A correlation in the Ising ferromagnet on the bow-tie lattice

The infinite bow-tie lattice has sites A and B in each cell (x,y). The bonds are A–A(1,0), A–B, A–B(−1,0), A–B(0,−1), A–B(−1,−1) and their translates, where a bare letter means cell 0. Each site has a spin + or −, and δᵢⱼ is 1 for equal spins and 0 otherwise. The Boltzmann weight has a factor (3/2)^δᵢⱼ for each bond. Up to a shift of the energy's zero, that is H = −ΣJσᵢσⱼ with βJ = 0.203. Bound ⟨δᵢⱼ⟩ on sites A and B(−1,0), averaged over the lattice's symmetries, in any periodic Gibbs state.

Bounds are rounded outwards (lower ones down, upper ones up), and the gaps between them come from the printed numbers.

Averaging over lattice symmetries and reversing all spins keeps a state Gibbs. In a Gibbs state any finite set of free sites has Boltzmann probabilities given its boundary (the Dobrushin–Lanford–Ruelle equations), but the boundary's distribution is unknown. So any quantity's average lies between its least and greatest conditional mean, and terms that average to zero by symmetry may be added to it first. The tables give these conditional means, with one boundary state for each distinct row of means, and in each ⟨X⟩ is the wanted average.

Let site 0 = B be free, with the boundary 1 = A, 2 = A(1,0), 3 = A(0,1), 4 = A(1,1). Take X = (δ₀₁ + δ₀₂ + δ₀₃ + δ₀₄)/4.
boundary | odds +:− | X
++++ | 81:16 | 81/97
+++− | 9:4 | 31/52
++−− | 1:1 | 1/2
X is least at ++−−, so ⟨X⟩ ≥ 1/2. X is greatest at ++++, so ⟨X⟩ ≤ 81/97.

Let sites 0 = B(−1,−1) and 1 = A be free, with the boundary 2 = A(−1,−1), 3 = A(0,−1), 4 = A(−1,0), 5 = A(1,0), 6 = B, 7 = B(−1,0), 8 = B(0,−1). Take X = δ₀₁, Y = δ₀₂, V = δ₃₈ and W = δ₀₄. By symmetry ⟨X⟩ = ⟨Y⟩, ⟨X⟩ = ⟨V⟩ and ⟨X⟩ = ⟨W⟩.
boundary | odds ++:+−:−+:−− | X | Y | V | W | X − (3/13)(X − Y) + (1/39)(X − V) − (1/29)(X − W) | X + (1/6)(X − Y) + (2/27)(X − V) + (5/14)(X − W)
+++++++ | 6561:576:1296:256 | 0.7846 | 0.8214 | 1 | 0.8214 | 0.789 | 0.749
++++++− | 729:144:144:64 | 0.7336 | 0.8076 | 0 | 0.8076 | 0.772 | 0.749
+++++−+ | 729:144:144:64 | 0.7336 | 0.8076 | 1 | 0.8076 | 0.746 | 0.675
+++++−− | 81:36:16:16 | 97/149 | 117/149 | 0 | 117/149 | 0.703 | 0.629
++++−−+ | 81:36:16:16 | 97/149 | 117/149 | 1 | 117/149 | 0.678 | 0.555
++++−−− | 81:81:16:36 | 117/214 | 81/107 | 0 | 81/107 | 0.617 | 0.477
+++−−−+ | 81:81:16:36 | 117/214 | 81/107 | 1 | 81/107 | 0.591 | 0.403
+++−−−− | 324:729:64:324 | 0.450 | 0.731 | 0 | 0.731 | 0.536 | 0.336
++−++++ | 81:16:36:16 | 97/149 | 97/149 | 1 | 52/149 | 0.632 | 0.733
++−+++− | 9:4:4:4 | 13/21 | 13/21 | 0 | 8/21 | 0.627 | 5953/7938
++−++−+ | 9:4:4:4 | 13/21 | 13/21 | 1 | 8/21 | 0.601 | 0.676
++−++−− | 9:9:4:9 | 18/31 | 18/31 | 0 | 13/31 | 0.590 | 0.681
++−+−−+ | 9:9:4:9 | 18/31 | 18/31 | 1 | 13/31 | 0.564 | 0.607
++−+−−− | 36:81:16:81 | 117/214 | 117/214 | 0 | 97/214 | 0.558 | 0.621
++−−−−+ | 36:81:16:81 | 117/214 | 117/214 | 1 | 97/214 | 0.53188 | 0.547
++−−−−− | 144:729:64:729 | 0.524 | 0.524 | 0 | 0.476 | 0.536 | 0.580
+−+++++ | 729:64:324:64 | 0.6715 | 0.6715 | 0 | 0.6715 | 0.689 | 0.721
+−++++− | 81:16:36:16 | 97/149 | 97/149 | 1 | 97/149 | 0.642 | 0.625
+−+++−+ | 81:16:36:16 | 97/149 | 97/149 | 0 | 97/149 | 0.668 | 0.699
+−+++−− | 9:4:4:4 | 13/21 | 13/21 | 1 | 13/21 | 0.609 | 0.591
+−++−−+ | 9:4:4:4 | 13/21 | 13/21 | 0 | 13/21 | 0.635 | 0.665
+−++−−− | 9:9:4:9 | 18/31 | 18/31 | 1 | 18/31 | 0.570 | 0.550
+−+−−−+ | 9:9:4:9 | 18/31 | 18/31 | 0 | 18/31 | 0.596 | 0.624
+−+−−−− | 36:81:16:81 | 117/214 | 117/214 | 1 | 117/214 | 0.535 | 0.513
+−−++++ | 81:16:81:36 | 117/214 | 97/214 | 0 | 117/214 | 0.539 | 0.603
+−−+++− | 9:4:9:9 | 18/31 | 13/31 | 1 | 18/31 | 0.533 | 0.576
+−−++−+ | 9:4:9:9 | 18/31 | 13/31 | 0 | 18/31 | 0.558 | 0.651
+−−++−− | 4:4:4:9 | 13/21 | 8/21 | 1 | 13/21 | 0.554 | 0.631
+−−+−−+ | 4:4:4:9 | 13/21 | 8/21 | 0 | 13/21 | 0.580 | 0.705
+−−+−−− | 16:36:16:81 | 97/149 | 52/149 | 1 | 97/149 | 0.572 | 0.675
+−−−−−+ | 16:36:16:81 | 97/149 | 52/149 | 0 | 97/149 | 0.598 | 0.7496
+−−−−−− | 64:324:64:729 | 0.671 | 0.329 | 1 | 0.671 | 0.584 | 0.704
X − (3/13)(X − Y) + (1/39)(X − V) − (1/29)(X − W) is least at ++−−−−+, so ⟨X⟩ ≥ 0.5318. X + (1/6)(X − Y) + (2/27)(X − V) + (5/14)(X − W) is greatest at ++−+++−, so ⟨X⟩ ≤ 5953/7938.

Using every such identity gives a linear program for the boundary states' probabilities. Each row below adds one set of free sites, which replaces any that it contains. Gaps are relative to |⟨δᵢⱼ⟩ − 1/2|, the distance from random states, which is 0.132 at the Monte Carlo estimate ⟨δᵢⱼ⟩ ≈ 0.632.
region added | unknowns | ⟨δᵢⱼ⟩ ≥ | ⟨δᵢⱼ⟩ ≤ | gap | time
each single site | 19 | 0.500 | 0.780 | 212% | <0.01 s
B(−1,−1), A | 64 | 0.571 | 0.711 | 106% | 0.01 s
A, A(1,0) | 108 | 0.571 | 0.704 | 101% | 0.02 s
B(−1,−1), B(0,−1), A | 80 | 0.578 | 0.704 | 95% | 0.02 s
B(−1,−1), B(−1,0), A | 152 | 0.588 | 0.697 | 83% | 0.05 s
B(−1,0), A, B, A(0,1) | 160 | 0.588 | 0.697 | 83% | 0.05 s
B(−1,−1), B(0,−1), B(−1,0), A, B | 132 | 0.595 | 0.697 | 77% | 0.04 s
B(−1,−1), B(0,−1), B(−1,0), A, B, A(0,1) | 180 | 0.598 | 0.672 | 56% | 0.2 s
B(−1,0), A, B, B(−1,1), A(0,1), B(0,1), A(0,2) | 196 | 0.599 | 0.671 | 55% | 0.2 s
B(−1,−1), B(0,−1), B(−1,0), A, B, B(−1,1), A(0,1), B(0,1) | 348 | 0.599 | 0.671 | 55% | 1 s

In row 8, the range is [0.567, 0.741] from one region and its own symmetries alone, the same with identities between single sites and [0.596, 0.675] with those between pairs. The largest shifts, in total variation, that each neighbour alone can cause in a site's distribution sum to as much as 6×5/26 ≈ 1.15, so Dobrushin's criterion does not apply. With the weight (3/2)^(δᵢⱼ) changed to w^(δᵢⱼ), row 8 gives [0.534, 0.538] at w = 8/7, [0.556, 0.571] at w = 5/4, [0.647, 0.891] at w = 2 and [0.681, 0.986] at w = 3.